How much frustration a ferromagnet on a modulated simple cubic lattice survives, J = (−1, −0.5, −0.25, J₄)

Spins 1/2 sit on an infinite simple cubic lattice with a periodic pattern of couplings. Its 3D cell has four sites (A1 to A4), and A2(0,−1,0) is A2 shifted by (0,−1,0) cells. Each cell's twelve bonds form four symmetry classes:
class 1, J₁ = −1: A1–A2(0,−1,0), A3–A4 (making dimers)
class 2, J₂ = −0.5: A1–A3(1,0,1), A1–A4, A2–A3, A2–A4(0,1,1) (making chains)
class 3, J₃ = −0.25: A1–A2(1,0,0), A3–A4(−1,1,0) (making dimers)
class 4, J₄ > 0: A1–A2, A1–A2(1,−1,0), A3–A4(−1,0,0), A3–A4(0,1,0) (making chains)
H = Σ J Sᵢ·Sⱼ counts each bond once, with ħ = 1. Bound J₄*, the largest J₄ at which the fully polarized state is a ground state.

Bounds, including the single magnon's threshold, are rounded outwards (lower ones down, upper ones up). Gaps and percentages come from the printed bounds, but the figure after “at least” is the exact difference, rounded down.

Let p₁, p₂, p₃, p₄ average the singlet projector Π = 1/4 − S·S by class. A cell's energy exceeds the polarized state's by 2p₁ + 2p₂ + 0.5 p₃ − 4J₄p₄. Three spins obey aΠ₁₂ + bΠ₂₃ ≥ Π₁₃/(1/a + 1/b) for a, b > 0, like conductances in series. The path A1–A4–A3–A2 spans a class-4 bond. Sharing each ferromagnetic coupling among that path's symmetry copies gives 1/2 to its one class-1 bond and 1/4 to each of its two class-2 bonds. So J₄* ≥ 1/(2 + 2 × 4) = 1/10.

To test a magnon, tilt the spins by small angles proportional to u = −7, 7, 2, −2 on A1, A2, A3, A4, changing sign with each step along the first or second axis. A bond's Π is then proportional to (Δu)², and by class Σ(Δu)² is 16, 4 × 5² = 100, 16 and 2 × 14² = 392. So J₄* ≤ (16 + 0.5 × 100 + 0.25 × 16)/392 = 5/28 < 0.179.

Each of these optimized states lies below the polarized one for J₄ over its entry, by interval arithmetic.
state | J₄* ≤
16 unentangled spins, repeated by (1,1,2) (1,1,0) (1,−1,0), with p₄ = 0.46 | 0.179
one 16-site cluster, repeated by (1,1,2) (1,1,0) (1,−1,0), with p₄ = 0.48 | 0.172
one 16-site cluster joined by four 4-site gates, repeated by (1,1,2) (1,1,0) (1,−1,0), with p₄ = 0.50 | 0.167
A search for compact bound states of two, three or four magnons found none that beats one magnon.

Spread the coefficients of 2p₁ + 2p₂ + 0.5 p₃ − 4J₄p₄ over a cluster to make an operator W, perhaps with added terms whose weights cancel over equivalent places. If W ≥ 0, then summing its symmetry copies shows that no state lies below the polarized one, so J₄* ≥ J₄. Here are five of 38 clusters tried with tuned weights, each the best trade-off of bound and simplicity in its size range, except III, picked as a weaker contrast:
I, a hexagon with two of its 20 neighbours: A1, A2, A3, A4(0,1,0), A3(1,0,0), A2(1,0,0), A4, A1(0,1,0)
II, a hexagon with four of its 20 neighbours: A1, A2, A3, A4(0,1,0), A3(1,0,0), A2(1,0,0), A4, A1(0,1,0), A4(1,0,0), A1(1,1,0)
III, a class-3 bond with four of its ten neighbours and four further sites: A1, A2(1,0,0), A4, A3(1,0,0), A3(1,0,1), A4(1,1,1), A1(0,0,−1), A2(1,0,1), A2(0,−1,−1), A1(1,1,1)
IV, a square with eight of its 16 neighbours: A1, A2, A3, A4, A1(−1,0,0), A2(1,0,0), A1(0,1,0), A2(0,−1,0), A3(0,−1,0), A4(0,1,0), A3(1,0,0), A4(−1,0,0)
V, a square with ten of its 16 neighbours: A1, A2, A3, A4, A1(−1,0,0), A2(1,0,0), A1(0,1,0), A2(0,−1,0), A3(0,−1,0), A4(0,1,0), A3(1,0,0), A4(−1,0,0), A1(−1,0,−1), A2(0,−1,−1)
The table has the best J₄ at which a search by Newton's method certified each, to 0.001, with the number of free weights in brackets.
cluster | sites | equal weights | tuned weights | added pair terms | added four-site terms | gap relative to 0.167 | seconds
I | 8 | 0.108 | 0.115 (3) | 0.115 (6) | none free | 31% | 0.6
II | 10 | 0.105 | 0.118 (4) | 0.121 (11) | 0.122 (32) | 27% | 3
III | 10 | 0.097 | 0.104 (1) | 0.104 (2) | none free | 38% | 1
IV | 12 | 0.109 | 0.127 (7) | 0.129 (17) | not run | 23% | 6
V | 14 | 0.104 | 0.129 (9) | 0.136 (25) | not run | 19% | 30

At J₄ = 0.12, number the sites of IV from 1 to 12 and share out these weights evenly:
Π, class 1, total 2: 1.1 over 1–8, 2–7; 0.9 over 3–4
Π, class 2, total 2: 1.2 over 1–4, 2–3; 0.3 over 5–12, 6–11; 0.5 over 7–10, 8–9
Π, class 3, total 0.5: 0.3 over 1–6, 2–5; 0.2 over 9–12, 10–11
Π, class 4, total −0.48: −0.18 over 1–2; −0.2 over 3–10, 4–9; −0.1 over 3–12, 4–11; 0 over 5–8, 6–7
Interval Cholesky factorization proves W ≥ 0.014 outside the polarized multiplet, where it vanishes, so J₄* ≥ 0.12. The table's 0.127 comes from a separate certificate at that J₄, with the weights tuned to seven decimals.

The best lower bound is the table's entry for V with added pair terms, whose certificate isn't printed. So 0.136 ≤ J₄* ≤ 0.167. Cluster V closes 54% of the distance from 0.1 to 0.167. The softest single magnon found would put the threshold at 0.179, which the state of one 16-site cluster joined by four 4-site gates proves too high by at least 0.011.